A lower bound worked in full for triplet HPC with C–P–H at 135°, (4e, 4o)

The model geometry, chosen for the triplet, is Cs, with these bond lengths in Å: C–P 1.65; P–H 1.45. Angle: H–P–C 98°. From there the angle C–P–H is set to 135°. H is the Coulomb Hamiltonian of 4 electrons in the 4 natural orbitals of a ³A′ CASSCF/def2-SVP solution, with 9 inner orbitals (8 a′, 1 a″) kept full.

Orbitals (Cs labels; main atomic weights):
1 (a″): π(C–P); P 3p 50%, C 2p 49%
2 (a′): on C; C 2p 77%, C 2s 16%
3 (a′): on C; C 2p 71%, C 2s 19%
4 (a″): π*(C–P); C 2p 51%, P 3p 49%

With E_pq = Σ_σ a†_pσ a_qσ, and leaving out the constant energy of the nuclei and inner orbitals, H = Σ h_pq E_pq + ½ Σ (pq|rs)(E_pq E_rs − δ_qr E_ps). The integrals below, rounded to whole millihartrees (mEh), define this finite model, whose lower bounds say nothing about the continuum. Those not related to them by permutation symmetry are zero.
h₁₁ = −1514, h₂₂ = −1692, h₃₃ = −1670, h₄₄ = −1325, h₁₄ = 260, h₂₃ = 86
(11|11) = 398, (22|22) = 585, (33|33) = 567, (44|44) = 405, (11|22) = 384, (11|33) = 375, (11|44) = 390, (22|33) = 473, (22|44) = 400, (33|44) = 397
(12|12) = 20, (13|13) = 18, (14|14) = 121, (23|23) = 36, (24|24) = 27, (34|34) = 28
(11|14) = −37, (11|23) = 1, (12|13) = −4, (12|24) = −18, (12|34) = 7, (13|24) = 7, (13|34) = −18, (14|22) = −125, (14|23) = 14, (14|33) = −123, (14|44) = −47, (22|23) = −27, (23|33) = −24, (23|44) = −6, (24|34) = −10

Enclose its lowest triplet energy E by a trial state and a certificate short enough to check.

Energy bounds are rounded outwards (lower ones down, upper ones up), and floors on eigenvalues and the certificate's constant are rounded down. Gaps come from the printed energies.

The determinant Φ with occupations |2110⟩ and parallel open spins has E₀ = 2h₁₁ + h₂₂ + h₃₃ + (11|11) + 2(11|22) + 2(11|33) + (22|33) − (12|12) − (13|13) − (23|23) = −4075. These orthogonal functions have its spin:
E₄₁²Φ/2, with coupling to Φ (14|14) = 121, lies −2h₁₁ + 2h₄₄ − (11|11) + (44|44) − 2(11|22) − 2(11|33) + 2(22|44) + 2(33|44) + (12|12) + (13|13) − (24|24) − (34|34) = 444 above it
E₄₂E₂₁Φ, with squared norm 2 and coupling to Φ h₁₄ + (11|14) + (12|24) + (14|22) + (14|33) = −43
E₃₁E₄₃Φ, with squared norm 2 and coupling to Φ −h₁₄ − (11|14) + (12|24) + 2(13|34) − (14|22) − (14|33) = −29
On Φ and these, H − E₀ has the lower triangle [0; 121, 444; −43, 19, 399; −29, 53, −109, 363]. The coefficients 1, −0.27, 0.13, 0.13 give E ≤ −4075 − 47.5532/1.1405 ≤ −4116.69. Full CI, which is numerically exact, gives E ≤ −4116.909, so the correlation energy E₀ − E is 41.909 mEh.

On 4 electrons, H is a sum over pairs of K = (h + h′)/3 + v, where h and h′ act on the pair's two electrons and v is their repulsion. A triplet has on average 2 singlet and 4 triplet pairs. Each costs at least K's lowest eigenvalue for its spin (the D condition). The normalized pair 11 has 2×(−1514)/3 + 398 = −611.3, and 12 has (−1514 − 1692)/3 + 384 ± 20. Here are K's blocks, as rounded lower triangles, each with a floor on its eigenvalues that was proved by exact elimination.
Singlet 11, 14, 22, 23, 33, 44: [−611.3; 70.2, −435.3; 20.0, −25.5, −543.0; −5.7, 14.0, 2.4, −611.7; 18.0, −25.5, 36.0, 6.6, −546.3; 121.0, 56.1, 27.0, −14.1, 28.0, −478.3] ≥ −688.1
Singlet 12, 13, 24, 34: [−664.7; 25.7, −668.3; −56.3, 21.0, −578.7; 21.0, −54.3, 12.7, −573.3] ≥ −732.7
Triplet 12, 13, 24, 34: [−704.7; 33.7, −704.3; 20.3, −7.0, −632.7; −7.0, 18.3, 32.7, −629.3] ≥ −746.6
Triplet 14: at least −677.4
Triplet 23: at least −683.7
So E ≥ −2×732.7 − 4×746.6 = −4451.8, a gap of 799% of the correlation energy.

Holes give the Q condition. The full shell has the Fock elements F₁₁ = −1514 + 398 + 2×384 − 20 + 2×375 − 18 + 2×390 − 121 = 1023, F₂₂ = −1692 + 585 + 2×384 − 20 + 2×473 − 36 + 2×400 − 27 = 1324, F₃₃ = −1670 + 567 + 2×375 − 18 + 2×473 − 36 + 2×397 − 28 = 1305, F₄₄ = −1325 + 405 + 2×390 − 121 + 2×400 − 27 + 2×397 − 28 = 1278, F₁₄ = −284 and F₂₃ = 39, and the energy tr(h + F) = −1271. Its 4 holes have −F for h and the same repulsion, and form 2 singlet and 4 triplet pairs.
Singlet 11, 14, 22, 23, 33, 44: [−284.0; 81.6, −256.0; 20.0, −25.5, −297.7; −5.7, 14.0, −56.6, −367.3; 18.0, −25.5, 36.0, −52.3, −303.0; 121.0, 67.4, 27.0, −14.1, 28.0, −447.0] ≥ −516.5
Singlet 12, 13, 24, 34: [−378.3; −16.0, −383.0; −48.3, 21.0, −440.3; 21.0, −46.3, −29.0, −436.0] ≥ −476.2
Triplet 12, 13, 24, 34: [−418.3; −8.0, −419.0; 12.3, −7.0, −494.3; −7.0, 10.3, −9.0, −492.0] ≥ −502.6
Triplet 14: −498.0
Triplet 23: at least −439.4
So E ≥ −1271 − 2×516.5 − 4×502.6 = −4314.4, a gap of 471%.

Subtracting squares first does better. Let γ_pq = ⟨E_pq⟩ and Γ_pq,rs = Σ_στ ⟨a†_pσ a†_qτ a_sτ a_rσ⟩ = Γ_qp,sr = Γ_rs,pq in a real state, so that ⟨H⟩ = Σ h_pq γ_pq + ½ Σ (pr|qs) Γ_pq,rs. ‖B‖² is ⟨B†B⟩ summed over any spin components, and P†_pq = a†_p↑a†_q↓ + a†_q↑a†_p↓ (one term if p = q).
s₁ = ‖P†₁₁ + 0.91P†₁₄ + 0.35P†₄₄‖² = 2.7787 − 1.8281γ₁₁ − 0.9506γ₄₄ − 2.457γ₁₄ + 0.5Γ₁₁,₁₁ + 0.8281Γ₁₄,₁₄ + 0.8281Γ₁₄,₄₁ + 0.06125Γ₄₄,₄₄ + 1.82Γ₁₁,₁₄ + 0.35Γ₁₁,₄₄ + 0.637Γ₁₄,₄₄
s₂ = ‖P†₃₃ − 0.41P†₂₃ − 0.27P†₁₄‖² = 1.482 − 0.0729γ₁₁ − 0.1681γ₂₂ − 1.1681γ₃₃ − 0.0729γ₄₄ + 0.82γ₂₃ + 0.0729Γ₁₄,₁₄ + 0.0729Γ₁₄,₄₁ + 0.1681Γ₂₃,₂₃ + 0.1681Γ₂₃,₃₂ + 0.5Γ₃₃,₃₃ + 0.2214Γ₁₄,₂₃ + 0.2214Γ₁₄,₃₂ − 0.54Γ₁₄,₃₃ − 0.82Γ₂₃,₃₃
s₃ = ‖P†₂₂ − 0.42P†₂₃ + 0.13P†₁₁ + 0.07P†₄₄‖² = 1.3746 − 0.0169γ₁₁ − 1.1764γ₂₂ − 0.1764γ₃₃ − 0.0049γ₄₄ + 0.84γ₂₃ + 0.00845Γ₁₁,₁₁ + 0.5Γ₂₂,₂₂ + 0.1764Γ₂₃,₂₃ + 0.1764Γ₂₃,₃₂ + 0.00245Γ₄₄,₄₄ + 0.13Γ₁₁,₂₂ − 0.1092Γ₁₁,₂₃ + 0.0091Γ₁₁,₄₄ − 0.84Γ₂₂,₂₃ + 0.07Γ₂₂,₄₄ − 0.0588Γ₂₃,₄₄
s₄ = ‖P†₁₂ − 0.41P†₁₃ − 0.28P†₂₄ + 0.18P†₃₄‖² = 2.5578 − 1.1681γ₁₁ − 1.0784γ₂₂ − 0.2005γ₃₃ − 0.1108γ₄₄ + 0.7076γ₁₄ + 0.9208γ₂₃ + Γ₁₂,₁₂ + Γ₁₂,₂₁ + 0.1681Γ₁₃,₁₃ + 0.1681Γ₁₃,₃₁ + 0.0784Γ₂₄,₂₄ + 0.0784Γ₂₄,₄₂ + 0.0324Γ₃₄,₃₄ + 0.0324Γ₃₄,₄₃ − 0.82Γ₁₂,₁₃ − 0.56Γ₁₂,₂₄ − 0.82Γ₁₂,₃₁ + 0.36Γ₁₂,₃₄ − 0.56Γ₁₂,₄₂ + 0.36Γ₁₂,₄₃ + 0.2296Γ₁₃,₂₄ − 0.1476Γ₁₃,₃₄ + 0.2296Γ₁₃,₄₂ − 0.1476Γ₁₃,₄₃ − 0.1008Γ₂₄,₃₄ − 0.1008Γ₂₄,₄₃
s₅ = ‖P†₁₃ + 0.44P†₁₂ − 0.2P†₃₄ − 0.02P†₂₄‖² = 2.468 − 1.1936γ₁₁ − 0.194γ₂₂ − 1.04γ₃₃ − 0.0404γ₄₄ + 0.4176γ₁₄ − 0.888γ₂₃ + 0.1936Γ₁₂,₁₂ + 0.1936Γ₁₂,₂₁ + Γ₁₃,₁₃ + Γ₁₃,₃₁ + 0.0004Γ₂₄,₂₄ + 0.0004Γ₂₄,₄₂ + 0.04Γ₃₄,₃₄ + 0.04Γ₃₄,₄₃ + 0.88Γ₁₂,₁₃ − 0.0176Γ₁₂,₂₄ + 0.88Γ₁₂,₃₁ − 0.176Γ₁₂,₃₄ − 0.0176Γ₁₂,₄₂ − 0.176Γ₁₂,₄₃ − 0.04Γ₁₃,₂₄ − 0.4Γ₁₃,₃₄ − 0.04Γ₁₃,₄₂ − 0.4Γ₁₃,₄₃ + 0.008Γ₂₄,₃₄ + 0.008Γ₂₄,₄₃
s₆ = ‖P†₁₁ + 0.34P†₄₄ + 0.15P†₂₃ − 0.09P†₂₂‖² = 1.1687 − γ₁₁ − 0.0306γ₂₂ − 0.0225γ₃₃ − 0.1156γ₄₄ + 0.027γ₂₃ + 0.5Γ₁₁,₁₁ + 0.00405Γ₂₂,₂₂ + 0.0225Γ₂₃,₂₃ + 0.0225Γ₂₃,₃₂ + 0.0578Γ₄₄,₄₄ − 0.09Γ₁₁,₂₂ + 0.3Γ₁₁,₂₃ + 0.34Γ₁₁,₄₄ − 0.027Γ₂₂,₂₃ − 0.0306Γ₂₂,₄₄ + 0.102Γ₂₃,₄₄
s₇ = ‖E₁₄ + 0.35E₄₁ + 0.11E₂₃ + 0.1E₃₂‖² = 0.1225γ₁₁ + 0.01γ₂₂ + 0.0121γ₃₃ + γ₄₄ + 1.1225Γ₁₄,₄₁ + 0.0221Γ₂₃,₃₂ + 0.7Γ₁₁,₄₄ + 0.277Γ₁₂,₄₃ + 0.29Γ₁₃,₄₂ + 0.022Γ₂₂,₃₃
s₈ = ‖P†₁₁ + 0.35P†₄₄ + 0.28P†₃₃‖² = 1.2009 − γ₁₁ − 0.0784γ₃₃ − 0.1225γ₄₄ + 0.5Γ₁₁,₁₁ + 0.0392Γ₃₃,₃₃ + 0.06125Γ₄₄,₄₄ + 0.28Γ₁₁,₃₃ + 0.35Γ₁₁,₄₄ + 0.098Γ₃₃,₄₄
s₉ = ‖E₁₃ − 0.38E₄₃ − 0.25E₁₂‖² = 0.0625γ₂₂ + 1.1444γ₃₃ − 0.5γ₂₃ + 0.0625Γ₁₂,₂₁ + Γ₁₃,₃₁ + 0.1444Γ₃₄,₄₃ − 0.5Γ₁₂,₃₁ + 0.19Γ₁₃,₂₄ − 0.76Γ₁₃,₃₄
s₁₀ = ‖E₁₂ + 0.24E₁₃ − 0.02E₄₃‖² = γ₂₂ + 0.058γ₃₃ + 0.48γ₂₃ + Γ₁₂,₂₁ + 0.0576Γ₁₃,₃₁ + 0.0004Γ₃₄,₄₃ + 0.48Γ₁₂,₃₁ − 0.04Γ₁₃,₂₄ − 0.0096Γ₁₃,₃₄

In ⟨H⟩ − 61.7s₁ − 112.3s₂ − 117s₃ − 28s₄ − 22s₅ − 32s₆ − 50s₇ − 31.2s₈ − 5.5s₉ − s₁₀, these coefficients change:
constant: −2.7787×61.7 − 1.482×112.3 − 1.3746×117 − 2.5578×28 − 2.468×22 − 1.1687×32 − 1.2009×31.2 ≥ −699.49
γ₁₁: −1514 + 1.8281×61.7 + 0.0729×112.3 + 0.0169×117 + 1.1681×28 + 1.1936×22 + 32 − 0.1225×50 + 31.2 ≈ −1275
γ₂₂: −1692 + 0.1681×112.3 + 1.1764×117 + 1.0784×28 + 0.194×22 + 0.0306×32 − 0.01×50 − 0.0625×5.5 − 1 ≈ −1501.88
γ₃₃: −1670 + 1.1681×112.3 + 0.1764×117 + 0.2005×28 + 1.04×22 + 0.0225×32 − 0.0121×50 + 0.0784×31.2 − 1.1444×5.5 − 0.058×1 ≈ −1493.48
γ₄₄: −1325 + 0.9506×61.7 + 0.0729×112.3 + 0.0049×117 + 0.1108×28 + 0.0404×22 + 0.1156×32 − 50 + 0.1225×31.2 ≈ −1296.08
γ₁₄: 520 + 2.457×61.7 − 0.7076×28 − 0.4176×22 ≈ 642.6
γ₂₃: 172 − 0.82×112.3 − 0.84×117 − 0.9208×28 + 0.888×22 − 0.027×32 + 0.5×5.5 − 0.48×1 ≈ −23.21
Γ₁₁,₁₁: 199 − 0.5×61.7 − 0.00845×117 − 0.5×32 − 0.5×31.2 ≈ 135.56
Γ₁₂,₁₂: 384 − 28 − 0.1936×22 ≈ 351.74
Γ₁₂,₂₁: 20 − 28 − 0.1936×22 − 0.0625×5.5 − 1 ≈ −13.6
Γ₁₃,₁₃: 375 − 0.1681×28 − 22 ≈ 348.29
Γ₁₃,₃₁: 18 − 0.1681×28 − 22 − 5.5 − 0.0576×1 ≈ −14.26
Γ₁₄,₁₄: 390 − 0.8281×61.7 − 0.0729×112.3 ≈ 330.72
Γ₁₄,₄₁: 121 − 0.8281×61.7 − 0.0729×112.3 − 1.1225×50 ≈ 5.59
Γ₂₂,₂₂: 292.5 − 0.5×117 − 0.00405×32 ≈ 233.87
Γ₂₃,₂₃: 473 − 0.1681×112.3 − 0.1764×117 − 0.0225×32 ≈ 432.76
Γ₂₃,₃₂: 36 − 0.1681×112.3 − 0.1764×117 − 0.0225×32 − 0.0221×50 ≈ −5.34
Γ₂₄,₂₄: 400 − 0.0784×28 − 0.0004×22 ≈ 397.8
Γ₂₄,₄₂: 27 − 0.0784×28 − 0.0004×22 ≈ 24.8
Γ₃₃,₃₃: 283.5 − 0.5×112.3 − 0.0392×31.2 ≈ 226.13
Γ₃₄,₃₄: 397 − 0.0324×28 − 0.04×22 ≈ 395.21
Γ₃₄,₄₃: 28 − 0.0324×28 − 0.04×22 − 0.1444×5.5 − 0.0004×1 ≈ 25.42
Γ₄₄,₄₄: 202.5 − 0.06125×61.7 − 0.00245×117 − 0.0578×32 − 0.06125×31.2 ≈ 194.67
Γ₁₁,₁₄: −74 − 1.82×61.7 ≈ −186.29
Γ₁₁,₂₂: 20 − 0.13×117 + 0.09×32 = 7.67
Γ₁₁,₂₃: −8 + 0.1092×117 − 0.3×32 ≈ −4.82
Γ₁₁,₃₃: 18 − 0.28×31.2 ≈ 9.26
Γ₁₁,₄₄: 121 − 0.35×61.7 − 0.0091×117 − 0.34×32 − 0.7×50 − 0.35×31.2 ≈ 41.54
Γ₁₂,₁₃: 2 + 0.82×28 − 0.88×22 = 5.6
Γ₁₂,₂₄: −36 + 0.56×28 + 0.0176×22 ≈ −19.93
Γ₁₂,₃₁: −8 + 0.82×28 − 0.88×22 + 0.5×5.5 − 0.48×1 = −2.13
Γ₁₂,₃₄: 14 − 0.36×28 + 0.176×22 ≈ 7.79
Γ₁₂,₄₂: −250 + 0.56×28 + 0.0176×22 ≈ −233.93
Γ₁₂,₄₃: 28 − 0.36×28 + 0.176×22 − 0.277×50 ≈ 7.94
Γ₁₃,₂₄: 14 − 0.2296×28 + 0.04×22 − 0.19×5.5 + 0.04×1 ≈ 7.45
Γ₁₃,₃₄: −36 + 0.1476×28 + 0.4×22 + 0.76×5.5 + 0.0096×1 ≈ −18.88
Γ₁₃,₄₂: 28 − 0.2296×28 + 0.04×22 − 0.29×50 ≈ 7.95
Γ₁₃,₄₃: −246 + 0.1476×28 + 0.4×22 ≈ −233.07
Γ₁₄,₂₃: 14 − 0.2214×112.3 ≈ −10.86
Γ₁₄,₃₂: 14 − 0.2214×112.3 ≈ −10.86
Γ₁₄,₃₃: −36 + 0.54×112.3 ≈ 24.64
Γ₁₄,₄₄: −94 − 0.637×61.7 ≈ −133.3
Γ₂₂,₂₃: −54 + 0.84×117 + 0.027×32 ≈ 45.14
Γ₂₂,₃₃: 36 − 0.022×50 = 34.9
Γ₂₂,₄₄: 27 − 0.07×117 + 0.0306×32 ≈ 19.79
Γ₂₃,₃₃: −48 + 0.82×112.3 ≈ 44.09
Γ₂₃,₄₄: −20 + 0.0588×117 − 0.102×32 ≈ −16.38
Γ₂₄,₃₄: −12 + 0.1008×28 − 0.008×22 ≈ −9.35
Γ₂₄,₄₃: −20 + 0.1008×28 − 0.008×22 ≈ −17.35
Γ₃₃,₄₄: 28 − 0.098×31.2 ≈ 24.94
Sharing each, unrounded, among its equal moments gives new integrals, and a new K.
Singlet 11, 14, 22, 23, 33, 44: [−578.88; 19.73, −520.71; 7.67, −25.46, −533.52; −3.41, −10.86, 26.45, −571.03; 9.26, 17.42, 34.90, 25.70, −543.40; 41.54, 57.20, 19.79, −11.59, 24.94, −474.70] ≥ −593.47
Singlet 12, 13, 24, 34: [−587.49; −2.13, −588.80; −19.83, 7.70, −510.06; 7.87, −18.87, −17.22, −509.22] ≥ −593.46
Triplet 12, 13, 24, 34: [−560.28; 0.00, −560.27; −0.10, −0.25, −559.65; −0.08, 0.00, 0.13, −560.06] ≥ −560.38
Triplet 14: at least −531.91
Triplet 23: at least −560.36
So E ≥ −699.49 − 2×593.47 − 4×560.38 = −4127.95, a gap of 26%, and with the short trial state −4127.95 ≤ E ≤ −4116.69.

What each square buys, with the weights optimized afresh each time:
square | E ≥ with those up to it | E ≥ with all but it
s₁ | −4297.5 | −4262.5
s₂ | −4263.2 | −4231.4
s₃ | −4237.6 | −4239.6
s₄ | −4192.3 | −4153.7
s₅ | −4174.7 | −4143.0
s₆ | −4155.7 | −4136.4
s₇ | −4146.1 | −4155.0
s₈ | −4135.2 | −4138.0
s₉ | −4128.0 | −4135.2
s₁₀ | −4127.3 | −4128.0

A semidefinite program over all squares of aa, a†a† and a†a (DQG) certifies −4124.90 (a gap of 19%, in 0.06 s). Adding T1 and T2′, the sums of two squares of cubic operators whose three-electron terms cancel, gives −4116.912 (a gap of 0.0072%, in 0.2 s).